Is there a complete gap above band 1 of a tetragonal lattice with space group P4̄?

An atom in the infinite continuum has H = −∇² + V with

V = 0.6 cos z + 0.3 (cos x + cos y) + 0.5 (cos x sin z − cos y sin z) + 0.5 sin x sin y sin z.

The coordinates are the phases bᵢ·r of the cell's reciprocal basis, so ∇² = ∂x² + ∂y² + 0.75∂z², with energies in units of ħ²b₁²/2m. Reciprocal vectors G = (h, j, l) have integer entries, and |G|² = h² + j² + 0.75l². Bound Δ = min E₂(k) − max E₁(k), over the whole Brillouin zone of the primitive cell.

Bounds are rounded outwards (lower ones down, upper ones up), and squared distances are rounded up. Percentages and bounds on Δ come from the printed numbers, unless marked “before rounding” or “by slope”.

Term by term V ≥ −(0.6×1 + 0.3×2 + 0.5×2 + 0.5×1) = −2.7, and subdividing the cell proves V ≥ v = −1.21.

Symmetry and time reversal leave 1/8 of the zone, a polyhedron with corners Γ = (0, 0, 0), Z = (0, 0, 1/2), M = (1/2, 1/2, 0), M′ = (1/2, −1/2, 0), A = (1/2, 1/2, 1/2) and A′ = (1/2, −1/2, 1/2), where |k|² ≤ 11/16. Plane waves up to a cutoff give upper bounds. On the rest H(k) ≥ d(G) = (|G| − |k|max)² − 1.21. If every d exceeds 0.4, subtracting Σ V|G⟩⟨G|V/(d − 0.4) over them (Schur) gives a lower matrix, whose levels below 0.4 are lower bounds at every k. Where a coarse search puts the edges, the two matrices give:

G² up to | waves | least d | E₁ at A | E₂ at X = (1/2, 0, 0)
3 | 29 | (√4 − 0.829)² − 1.21 ≈ 0.2 | ≤ 0.0335, no lower bound | ≤ 0.0631, no lower bound
5.75 | 81 | (√6.75 − 0.829)² − 1.21 ≈ 1.9 | [−0.0106, −0.0023] | [0.0436, 0.0465]
9.75 | 147 | (√10 − 0.829)² − 1.21 ≈ 4.2 | [−0.00628, −0.00588] | [0.045419, 0.045505]
14.75 | 277 | (√15.75 − 0.829)² − 1.21 ≈ 8.6 | [−0.0061455, −0.0061406] | [0.0454612, 0.0454622]

With 277 waves, the symmetry points and corners show that Δ ≤ 0.0455 + 0.0062 = 0.0517:

k | levels for V = 0 | E₁ | E₂
Γ | 0, 3/4 (×2) | [−0.3392, −0.3391] | [0.3364, 0.3365]
Z | 3/16 (×2) | [−0.3044, −0.3043] | [0.1770, 0.1771]
X = (1/2, 0, 0) | 1/4 (×2) | [−0.2014, −0.2013] | [0.0454, 0.0455]
R = (1/2, 0, 1/2) | 7/16 (×4) | [−0.1686, −0.1685] | [0.0716, 0.0717]
M | 1/2 (×4) | [−0.0411, −0.0410] | [0.1438, 0.1439]
A | 11/16 (×8) | [−0.0062, −0.0061] | [0.1646, 0.1647]

In between, use that H(k) − |k|² is affine in k. Cut the domain into eight cells and freeze the lowest state of each centre. Its energy is at least E₁ and convex in k, so the corners prove E₁ ≤ 0.1538:

corners (worst 6 cells) | top Ritz value there
Γ, Z, (1/2, 0, 1/2), A′ | −0.2166, −0.2682, −0.0762, 0.1538
Γ, Z, A, (1/2, 0, 1/2) | −0.2166, −0.2682, 0.1538, −0.0762
Γ, (1/2, 0, 1/4), A, A′ | −0.1900, −0.1473, 0.1518, 0.1518
(1/4, 1/4, 1/4), M, A, (1/2, 0, 1/4) | −0.1656, 0.0596, 0.1117, −0.1445
(1/4, −1/4, 1/4), (1/2, 0, 1/4), M′, A′ | −0.1656, −0.1445, 0.0596, 0.1117
Γ, (1/2, 0, 1/4), M′, (1/4, −1/4, 1/4) | −0.2894, −0.1128, 0.0888, −0.2082

For E₂, cut the domain afresh, and in each cell add to the lower matrix a large multiple of the projector on the centre's lowest state. That has rank one, so the least eigenvalue μ is still at most E₂. For any point c, μ − |k − c|² is concave in k, so its least value at the corners bounds the whole cell. With rounded entries this gives E₂ ≥ −0.0487:

corners (worst 6 cells) | μ there | c | squared distance to c | least difference
Γ, Z, (1/2, 0, 1/2), A′ | 0.2779, 0.1624, 0.0060, 0.0799 | (0.41, −0.18, 0.41) | 0.3266, 0.2066, 0.0466, 0.1166 | −0.0487
Γ, Z, A, (1/2, 0, 1/2) | 0.2778, 0.1624, 0.0797, 0.0069 | (0.4, 0.18, 0.4) | 0.3124, 0.1999, 0.1199, 0.0499 | −0.0430
Γ, (1/2, 0, 1/4), M′, A′ | 0.3199, 0.0211, 0.0708, 0.0948 | (0.5, −0.24, 0.22) | 0.3439, 0.0583, 0.1039, 0.1264 | −0.0372
Γ, (1/2, 0, 0), M′, (1/2, 0, 1/4) | 0.3269, 0.0106, 0.0635, 0.0232 | (0.5, −0.2, 0.09) | 0.2961, 0.0461, 0.0961, 0.0592 | −0.0360
Γ, M, A, (1/2, 0, 1/4) | 0.3192, 0.0707, 0.0947, 0.0227 | (0.5, 0.24, 0.22) | 0.3439, 0.1039, 0.1264, 0.0583 | −0.0356
Γ, M, (1/2, 0, 0), (1/2, 0, 1/4) | 0.3266, 0.0631, 0.0113, 0.0239 | (0.5, 0.2, 0.09) | 0.2961, 0.0961, 0.0461, 0.0592 | −0.0353

Conversely, E₁ ≥ −0.0061455 at A and E₂ ≤ 0.0454622 at X = (1/2, 0, 0), so Δ ≤ 0.0516077. The slack is the distance to that, as a share of its size. Now bisect the worst cell repeatedly, each half keeping its parent's bound if that is better. Here the corner values and distances aren't rounded. For comparison, the last column uses only that √(E + 1.21) has slope at most 1 in k, with at least as many cells.

cells | max E₁ ≤ | min E₂ ≥ | Δ ≥ | slack | time | Δ ≥, by slope
3 + 3 | 0.2056 | −0.2265 | −0.4321 | 937% | 0.4 s | −2.5754
8 + 8 | 0.1538 | −0.0407 | −0.1945 | 477% | 1.4 s | −1.7857
40 + 40 | 0.0663 | −0.0032 | −0.0695 | 235% | 8.1 s | −0.9243
200 + 200 | −0.0006 | 0.0407 | 0.0413 | 20% | 46 s | −0.4203
800 + 800 | −0.006140 | 0.045454 | 0.051594 | 0.027% | 200 s | −0.1780

So 0.051594 ≤ Δ ≤ 0.0516077, and the gap is complete. Before rounding, the cutoff's uncertainty in the two levels behind the upper bound makes up 47% of this interval. Discarding the cells whose bounds rule them out puts the maximum within 0.039 of A′ and the minimum within 0.018 of X = (1/2, 0, 0), up to symmetry, so the gap is indirect.

The same proof at other depths gives:

V scaled by | max E₁ | min E₂ | Δ
0.25 | [0.5298, 0.5305] | [0.2458, 0.2459] | [−0.2847, −0.2839]
0.5 | [0.3603, 0.3621] | [0.2235, 0.2270] | [−0.1386, −0.1333]
0.75 | [0.1811, 0.1851] | [0.1481, 0.1516] | [−0.0370, −0.0295]
1 | [−0.0061455, −0.006140] | [0.045454, 0.0454622] | [0.051594, 0.0516077]

The gap opens between 0.75 and 1 times this depth.